Ground-state bootstrap of coupled anharmonic modes

On the whole of ℝ², with ħ = 1, H = ½(p_x² + p_y²) + V and
  V = 2x² + 0.5x⁴ + 2y² + 0.5y⁴ − 0.25x²y² + xy − 0.5y.
Bound the ground energy E₀ on both sides.

Bounds, including derived ones, are rounded outwards (lower ones down, upper ones up). Widths, growth factors and percentages come from the printed numbers, and keep two significant digits.

The partial derivatives of V are
  V_x = 2x³ − 0.5xy² + 4x + y
  V_y = −0.5x²y + 2y³ + x + 4y − 0.5
Stationarity, ⟨[H, O]⟩ = 0, gives
  O = xp_x: ⟨p_x²⟩ = 2⟨x⁴⟩ − 0.5⟨x²y²⟩ + 4⟨x²⟩ + ⟨xy⟩
  O = yp_y: ⟨p_y²⟩ = −0.5⟨x²y²⟩ + 2⟨y⁴⟩ + ⟨xy⟩ + 4⟨y²⟩ − 0.5⟨y⟩
  O = p_x: 2⟨x³⟩ − 0.5⟨xy²⟩ + 4⟨x⟩ + ⟨y⟩ = 0
  O = p_y: −0.5⟨x²y⟩ + 2⟨y³⟩ + ⟨x⟩ + 4⟨y⟩ − 0.5 = 0
So E₀ = ⟨ε⟩, with ε = 1.5x⁴ − 0.75x²y² + 1.5y⁴ + 4x² + 2xy + 4y² − 0.75y.

Every state has ⟨O†O⟩ ≥ 0, and the ground state also has ⟨O†[H, O]⟩ ≥ 0, as O cannot lower its energy. For O = ∂_x + W, with a polynomial W, these are ⟨P⟩ ≥ 0 and ⟨N⟩ ≥ 0, where
  P = xV_x + W² − W_x, N = ½V_xx − 2WV_x + 0.5|∇W|², and likewise in the other variables.

From below:
  O = ∂_x + 0.02 + 2.1x + 0.24y − 0.02x² − 0.01y²: P₁ = 2.0004x⁴ − 0.4996x²y² + 0.0001y⁴ − 0.084x³ − 0.0096x²y − 0.042xy² − 0.0048y³ + 8.4092x² + 2.008xy + 0.0572y² + 0.124x + 0.0096y − 2.0996
  O = ∂_y − 0.21 + 0.24x + 2.1y − 0.02x² + 0.09y²: P₂ = 0.0004x⁴ − 0.5036x²y² + 2.0081y⁴ − 0.0096x³ − 0.084x²y + 0.0432xy² + 0.378y³ + 0.066x² + 2.008xy + 8.3722y² − 0.1008x − 1.562y − 2.0559
  ε − 0.5P₁ − 0.5P₂ = 0.4996x⁴ − 0.2484x²y² + 0.4959y⁴ + 0.0468x³ + 0.0468x²y − 0.0006xy² − 0.1866y³ − 0.2376x² − 0.008xy − 0.2147y² − 0.0116x + 0.0262y + 2.07775
This equals 1.986 + vᵀGv, where the positive pivots of G's Gaussian elimination show that it is a sum of squares:
  v = (y², x², y, x, 1), G = [0.4959, −0.1242, −0.0933, −0.0003, −0.13; −0.1242, 0.4996, 0.0234, 0.0234, −0.12; −0.0933, 0.0234, 0.0453, −0.004, 0.0131; −0.0003, 0.0234, −0.004, 0.0024, −0.0058; −0.13, −0.12, 0.0131, −0.0058, 0.09175], pivots ≈ 0.50, 0.47, 0.028, 6.5×10⁻⁴, 0.0033
Hence E₀ ≥ 1.986.

From above:
  O = ∂_x + 2.4x − 0.04y: N₃ = −9.6x⁴ + 0.16x³y + 2.4x²y² − 0.04xy³ − 16.2x² − 4.48xy − 0.17y² + 4.8808
  O = ∂_y − 0.04x + 2.4y: N₄ = −0.04x³y + 2.4x²y² + 0.16xy³ − 9.6y⁴ − 0.17x² − 4.48xy − 16.2y² − 0.04x + 2.4y + 4.8808
  −ε − 0.23N₃ − 0.23N₄ + 0.01V_x − 0.05V_y = 0.708x⁴ − 0.0276x³y − 0.354x²y² − 0.0276xy³ + 0.708y⁴ + 0.02x³ + 0.025x²y − 0.005xy² − 0.1y³ − 0.2349x² + 0.0608xy − 0.2349y² − 0.0008x + 0.008y − 2.220168
This equals −2.3 + vᵀGv:
  v = (y², xy, x², y, x, 1), G = [0.708, −0.0138, −0.21, −0.05, −0.006, −0.13; −0.0138, 0.066, −0.0138, 0.0035, −0.01, 0.018; −0.21, −0.0138, 0.708, 0.0225, 0.01, −0.13; −0.05, 0.0035, 0.0225, 0.0251, 0.0124, 0.004; −0.006, −0.01, 0.01, 0.0124, 0.0251, −0.0004; −0.13, 0.018, −0.13, 0.004, −0.0004, 0.079832], pivots ≈ 0.71, 0.066, 0.64, 0.021, 0.016, 0.0084
Hence E₀ ≤ 2.3.

Give weight 1 to x and y and weight 2 to each momentum. Both conditions, for all O up to a total weight, and stationarity, for products of two such O, form a semidefinite program in the moments. Its least and greatest ⟨H⟩ bound E₀, and its duals are checked exactly. The width between the bounds is relative to the zero-point energy, E₀ − min V ≈ 2.14.

constraints | free moments | lower | upper | width | seconds
⟨V⟩ with position moments only | 14 | −0.0332 | none | — | 0.01
weight 2, without ⟨O†[H, O]⟩ ≥ 0 | 11 | 2.00 | none | — | 0.02
weight 2 (8 operators) | 17 | 2.00 | 2.26 | 0.12 | 0.03
weight 3 (16 operators) | 35 | 2.11040 | 2.1145 | 0.0019 | 0.08
weight 4 (30 operators) | 52 | 2.11061169 | 2.110626 | 6.7×10⁻⁶ | 0.4
weight 5 (50 operators) | 85 | 2.11061206 | 2.11061207 | 4.7×10⁻⁹ | 2

Trial states give E₀ ≤ 2.122 (Hartree product) and E₀ ≤ 2.11061207 (44 oscillator states a variable). The bootstrap's upper bound passes the first at weight 3.

With constraints left out at weight 3, each bound's distance from the opposite end of the best interval, [2.11061206, 2.11061207], grows by the factor in brackets:

restriction | lower | upper
no O above weight 2 mixes variables | 2.1071 (×17) | 2.1161 (×1.4)
⟨O†O⟩ only without momenta | 1.19 (×4300) | 2.25 (×36)
⟨O†[H, O]⟩ ≥ 0 only to weight 2, stationarity kept | 2.00 (×520) | 2.26 (×38)
no O of weight 3 acts on x | 2.056 (×260) | 2.183 (×19)
no O of weight 3 acts on y | 2.057 (×250) | 2.183 (×19)

The same constraints bound other means. The further columns are uncertified.

mean of | certified at weight 3 | a loose optimum at weight 2, without ⟨O†[H, O]⟩ ≥ 0 | Hartree product state
x | [−0.0205, −0.0192] | −0.019 | −0.020
y | [0.1000, 0.1012] | 0.097 | 0.10
x² | [0.2225, 0.2239] | 0.24 | 0.22
y² | [0.2312, 0.2326] | 0.25 | 0.23
xy | [−0.02437, −0.02367] | −0.030 | −0.0020
x⁴ | [0.1443, 0.1486] | 0.060 | 0.14
p_x² | [1.1330, 1.1368] | 1.04 | 1.14

The covariance of x and y is in [−0.02245, −0.02159], so they are anticorrelated. A Gaussian with variances 0.22 and 0.22, centred at (−0.02, 0.1), gives E₀ ≤ 2.1247, above the best upper bound by 0.66% of the zero-point energy. The harmonic approximation min V + ½Σω, with min V ≈ −0.033 and ω ≈ 1.75, 2.25, gives 1.967, which is provably too low.